Bounding H² instead of H: six Pauli strings on two qubits

Each site has a spin ½ with Pauli matrices X, Y, Z, and a string is a product of these. Enclose the lowest eigenvalue E₀ of
  (a) H = X₁ − X₁Z₂ − Y₁Z₂ + X₁Y₂ + Z₁Y₂ − Y₁Y₂
  (b) H = −X₁ + 3X₁Z₂ + 2Y₁Z₂ − 2X₁Y₂ + 2Z₁Y₂ − 2Y₁Y₂
  (c) H = −X₁ − 3X₁Z₂ − 3Y₁Z₂ + 2X₁Y₂ − 2Z₁Y₂ − 3Y₁Y₂
  (d) H = −X₁ − X₁Z₂ + 2Y₁Z₂ − X₁Y₂ − 2Z₁Y₂ − 2Y₁Y₂

Bounds are rounded outwards (lower ones down, upper ones up). Percentages come from the rounded numbers as printed.

(a) A sum Σ aP of mutually anticommuting strings squares to Σ a², so it is at least −√(Σ a²). Splitting the terms into such groups,
  −X₁Z₂ − Y₁Z₂ ≥ −√(1 + 1) = −√2
  X₁Y₂ + Z₁Y₂ − Y₁Y₂ ≥ −√(1 + 1 + 1) = −√3
  X₁ ≥ −1
and E₀ ≥ −1 − √2 − √3 ≥ −4.1463.

In H², only commuting pairs leave cross terms:
  2(X₁)(−X₁Z₂) = −2Z₂
  2(X₁)(X₁Y₂) = 2Y₂
  2(−X₁Z₂)(Z₁Y₂) = 2Y₁X₂
  2(−X₁Z₂)(−Y₁Y₂) = 2Z₁X₂
  2(−Y₁Z₂)(X₁Y₂) = 2Z₁X₂
  2(−Y₁Z₂)(Z₁Y₂) = −2X₁X₂
So H² = 6 − 2Z₂ + 2Y₂ + 2Y₁X₂ + 4Z₁X₂ − 2X₁X₂.

Grouping again,
  −2X₁X₂ + 4Z₁X₂ + 2Y₁X₂ − 2Z₂ + 2Y₂ ≤ √(4 + 16 + 4 + 4 + 4) = 4√2
Thus H² ≤ 6 + 4√2 and E₀ ≥ −3.4143.

For an upper bound, take the state (unnormalized, with Z = 1 on ↑):
  (3 − i)|↑↑⟩ + (4 − 2i)|↑↓⟩ + (2 + 3i)|↓↑⟩ − 5|↓↓⟩ on sites 1 and 2, with ⟨X₁⟩ = ⟨Z₁Y₂⟩ = −1/2, ⟨X₁Y₂⟩ = −21/34, ⟨X₁Z₂⟩ = 23/34, ⟨Y₁Y₂⟩ = 1/2, ⟨Y₁Z₂⟩ = 21/34
This gives ⟨H⟩ = −1/2 − 23/34 − 21/34 − 21/34 − 1/2 − 1/2 = −58/17 ≤ −3.4117.

Hence −3.4143 ≤ E₀ ≤ −3.4117, a gap of 0.076% of the trial energy's depth below the spectrum's mean (at 0). Numerically (uncertified) E₀ ≈ −3.41421, so the upper bound has 97% of the slack.

(b) Grouping the terms,
  3X₁Z₂ + 2Y₁Z₂ ≥ −√(9 + 4) = −√13
  −2X₁Y₂ + 2Z₁Y₂ − 2Y₁Y₂ ≥ −√(4 + 4 + 4) = −2√3
  −X₁ ≥ −1
and E₀ ≥ −1 − 2√3 − √13 ≥ −8.0697.

The cross terms are
  2(−X₁)(3X₁Z₂) = −6Z₂
  2(−X₁)(−2X₁Y₂) = 4Y₂
  2(3X₁Z₂)(2Z₁Y₂) = −12Y₁X₂
  2(3X₁Z₂)(−2Y₁Y₂) = −12Z₁X₂
  2(2Y₁Z₂)(−2X₁Y₂) = 8Z₁X₂
  2(2Y₁Z₂)(2Z₁Y₂) = 8X₁X₂
So H² = 26 − 6Z₂ + 4Y₂ − 12Y₁X₂ − 4Z₁X₂ + 8X₁X₂.

Grouping again,
  8X₁X₂ − 4Z₁X₂ − 12Y₁X₂ − 6Z₂ + 4Y₂ ≤ √(64 + 16 + 144 + 36 + 16) = 2√69
Thus H² ≤ 26 + 2√69 and E₀ ≥ −6.5279.

For an upper bound, take the state:
  (1 − 2i)|↑↑⟩ − 7|↑↓⟩ + (−4 + 4i)|↓↑⟩ + (−5 − 2i)|↓↓⟩ on sites 1 and 2, with ⟨X₁⟩ = 2/5, ⟨X₁Y₂⟩ = 32/115, ⟨X₁Z₂⟩ = −94/115, ⟨Y₁Y₂⟩ = 58/115, ⟨Y₁Z₂⟩ = −36/115, ⟨Z₁Y₂⟩ = −84/115
This gives ⟨H⟩ = −2/5 + 3·(−94/115) + 2·(−36/115) − 2·(32/115) + 2·(−84/115) − 2·(58/115) = −748/115 ≤ −6.5043.

Hence −6.5279 ≤ E₀ ≤ −6.5043, a gap of 0.36% of the trial energy's depth below the spectrum's mean (at 0). Numerically E₀ ≈ −6.52788, so the upper bound has over 99% of the slack.

(c) Grouping the terms,
  −3X₁Z₂ − 3Y₁Z₂ ≥ −√(9 + 9) = −3√2
  2X₁Y₂ − 2Z₁Y₂ − 3Y₁Y₂ ≥ −√(4 + 4 + 9) = −√17
  −X₁ ≥ −1
and E₀ ≥ −1 − 3√2 − √17 ≥ −9.3658.

The cross terms are
  2(−X₁)(−3X₁Z₂) = 6Z₂
  2(−X₁)(2X₁Y₂) = −4Y₂
  2(−3X₁Z₂)(−2Z₁Y₂) = −12Y₁X₂
  2(−3X₁Z₂)(−3Y₁Y₂) = 18Z₁X₂
  2(−3Y₁Z₂)(2X₁Y₂) = 12Z₁X₂
  2(−3Y₁Z₂)(−2Z₁Y₂) = 12X₁X₂
So H² = 36 + 6Z₂ − 4Y₂ − 12Y₁X₂ + 30Z₁X₂ + 12X₁X₂.

Grouping again,
  12X₁X₂ + 30Z₁X₂ − 12Y₁X₂ + 6Z₂ − 4Y₂ ≤ √(144 + 900 + 144 + 36 + 16) = 2√310
Thus H² ≤ 36 + 2√310 and E₀ ≥ −8.4389.

For an upper bound, take the state:
  (5 − 3i)|↑↑⟩ + (5 − i)|↑↓⟩ + 6|↓↑⟩ + (−4 − 3i)|↓↓⟩ on sites 1 and 2, with ⟨X₁⟩ = 26/121, ⟨X₁Y₂⟩ = −6/11, ⟨X₁Z₂⟩ = 94/121, ⟨Y₁Y₂⟩ = 82/121, ⟨Y₁Z₂⟩ = 74/121, ⟨Z₁Y₂⟩ = 56/121
This gives ⟨H⟩ = −26/121 − 3·(94/121) − 3·(74/121) + 2·(−6/11) − 2·(56/121) − 3·(82/121) = −1020/121 ≤ −8.4297.

Hence −8.4389 ≤ E₀ ≤ −8.4297, a gap of 0.11% of the trial energy's depth below the spectrum's mean (at 0). Numerically E₀ ≈ −8.43882, so the upper bound has over 99% of the slack.

(d) Grouping the terms,
  −X₁Z₂ + 2Y₁Z₂ ≥ −√(1 + 4) = −√5
  −X₁Y₂ − 2Z₁Y₂ − 2Y₁Y₂ ≥ −√(1 + 4 + 4) = −3
  −X₁ ≥ −1
and E₀ ≥ −4 − √5 ≥ −6.2361.

The cross terms are
  2(−X₁)(−X₁Z₂) = 2Z₂
  2(−X₁)(−X₁Y₂) = 2Y₂
  2(−X₁Z₂)(−2Z₁Y₂) = −4Y₁X₂
  2(−X₁Z₂)(−2Y₁Y₂) = 4Z₁X₂
  2(2Y₁Z₂)(−X₁Y₂) = 4Z₁X₂
  2(2Y₁Z₂)(−2Z₁Y₂) = −8X₁X₂
So H² = 15 + 2Z₂ + 2Y₂ − 4Y₁X₂ + 8Z₁X₂ − 8X₁X₂.

Grouping again,
  −8X₁X₂ + 8Z₁X₂ − 4Y₁X₂ + 2Z₂ + 2Y₂ ≤ √(64 + 64 + 16 + 4 + 4) = 2√38
Thus H² ≤ 15 + 2√38 and E₀ ≥ −5.2277.

For an upper bound, take the state:
  7|↑↑⟩ + (3 + 4i)|↑↓⟩ + (4 − 4i)|↓↑⟩ + (−6 + i)|↓↓⟩ on sites 1 and 2, with ⟨X₁⟩ = 28/143, ⟨X₁Y₂⟩ = 70/143, ⟨X₁Z₂⟩ = 84/143, ⟨Y₁Y₂⟩ = 76/143, ⟨Y₁Z₂⟩ = −10/13, ⟨Z₁Y₂⟩ = 96/143
This gives ⟨H⟩ = −28/143 − 84/143 + 2·(−10/13) − 70/143 − 2·(96/143) − 2·(76/143) = −746/143 ≤ −5.2167.

Hence −5.2277 ≤ E₀ ≤ −5.2167, a gap of 0.21% of the trial energy's depth below the spectrum's mean (at 0). Numerically E₀ ≈ −5.227698, so the upper bound has over 99% of the slack.